Temple and Schur bounds for Cu₃Ni as a butterfly

Site 1 is Ni²⁺ (s = 1); sites 2, 3, 4 are Cu²⁺ (s = 1/2). H = Σ J Sᵢ·Sⱼ over 5 bonds (model values, cm⁻¹):
J = 80 on 1–4
J = 70 on 1–2
J = 60 on 1–3, 2–3, 2–4
Bound E(S), the lowest energy of total spin S, and find the ground state's spin.

Bounds are rounded outwards (lower ones down, upper ones up), and the squared elements w and the terms of Schur's sum are rounded up. Errors and differences come from the printed numbers.

With S(…) summing spins, H is H₀ = 70 S₁·S₂ + 60 S(1,2)·S(3,4) plus V = 20 S₁·S₄. If S(1,2) and S(3,4) have spins a and b, H₀ has Kambe's levels ε = 5 a(a+1) − 30 b(b+1) + 30 S(S+1) − 96.25. Also 20 S₁·S₄ ≥ −20×(1/2)×(1 + 1) = −20.

By Weyl, a sector's nth level is at least its nth ε − 20; ρ is this bound for n = 2. Its first Kambe state has ⟨H⟩ = η ≥ E, where each bond of V adds J × projection factors × the dot product of the groups it joins. V's squared elements w to other states follow from 6j symbols, and only nonzero ones are listed. Temple gives E ≥ η − Σw/(ρ − η) if η < ρ. The Schur complement gives E ≥ L if L < ρ and Σ w/(ε − 20 − L) ≤ η − L.

S = 1/2, 3 multiplets: (a, b) = (1/2, 1) at ε = −130, (3/2, 1) at −115, (1/2, 0) at −70.
  η = −130 + 20×(4/3)×(1/2)×(−1) = −430/3, between −143.334 and −143.333, and ρ = −135.
  To (3/2, 1) at −115: w = 20²×1/18 < 22.23
  To (1/2, 0) at −70: w = 20²×1/3 < 133.4
  Temple: E ≥ −143.334 − 155.63/8.333 ≥ −162.02, worse than Weyl's −150.
  Schur: L = −147.45 works, as 22.23/12.45 + 133.4/57.45 ≤ 1.786 + 2.323 = 4.109 ≤ 4.116.

S = 3/2, 3 multiplets: (a, b) = (1/2, 1) at ε = −40, (3/2, 1) at −25, (3/2, 0) at 35.
  η = −40 + 20×(4/3)×(1/2)×(1/2) = −100/3, between −33.334 and −33.333, and ρ = −45.
  To (3/2, 1) at −25: w = 20²×5/36 < 55.56
  To (3/2, 0) at 35: w = 20²×1/12 < 33.34
  Temple fails, as η ≥ ρ.
  Schur: L = −48.74 works, as 55.56/3.74 + 33.34/63.74 ≤ 14.856 + 0.524 = 15.38 ≤ 15.406.

Diagonalization certifies −145.986 ≤ E(1/2) ≤ −145.985. Errors from that upper end, relative to η − E ≈ −143.333 + 145.985 = 2.652, with Schur and Ritz keeping the lowest Kambe states exactly:
  Weyl: ≥ −150 (151%)
  Temple: ≥ −162.02 (605%)
  1 state: ≥ −147.45 (55%), ≤ −143.333 (100%)
  2 states: ≥ −146.39 (15%), ≤ −144.99 (38%)
Second-order perturbation theory, −143.333 − 22.23/15 − 133.4/60 ≈ −147.04, is too low by 40% of η − E.

For other spins Weyl gives E(5/2) ≥ 105 from (3/2, 1). So S = 1/2 is lowest, by between −48.74 + 145.985 = 97.245 and −33.333 + 145.986 = 112.653 cm⁻¹.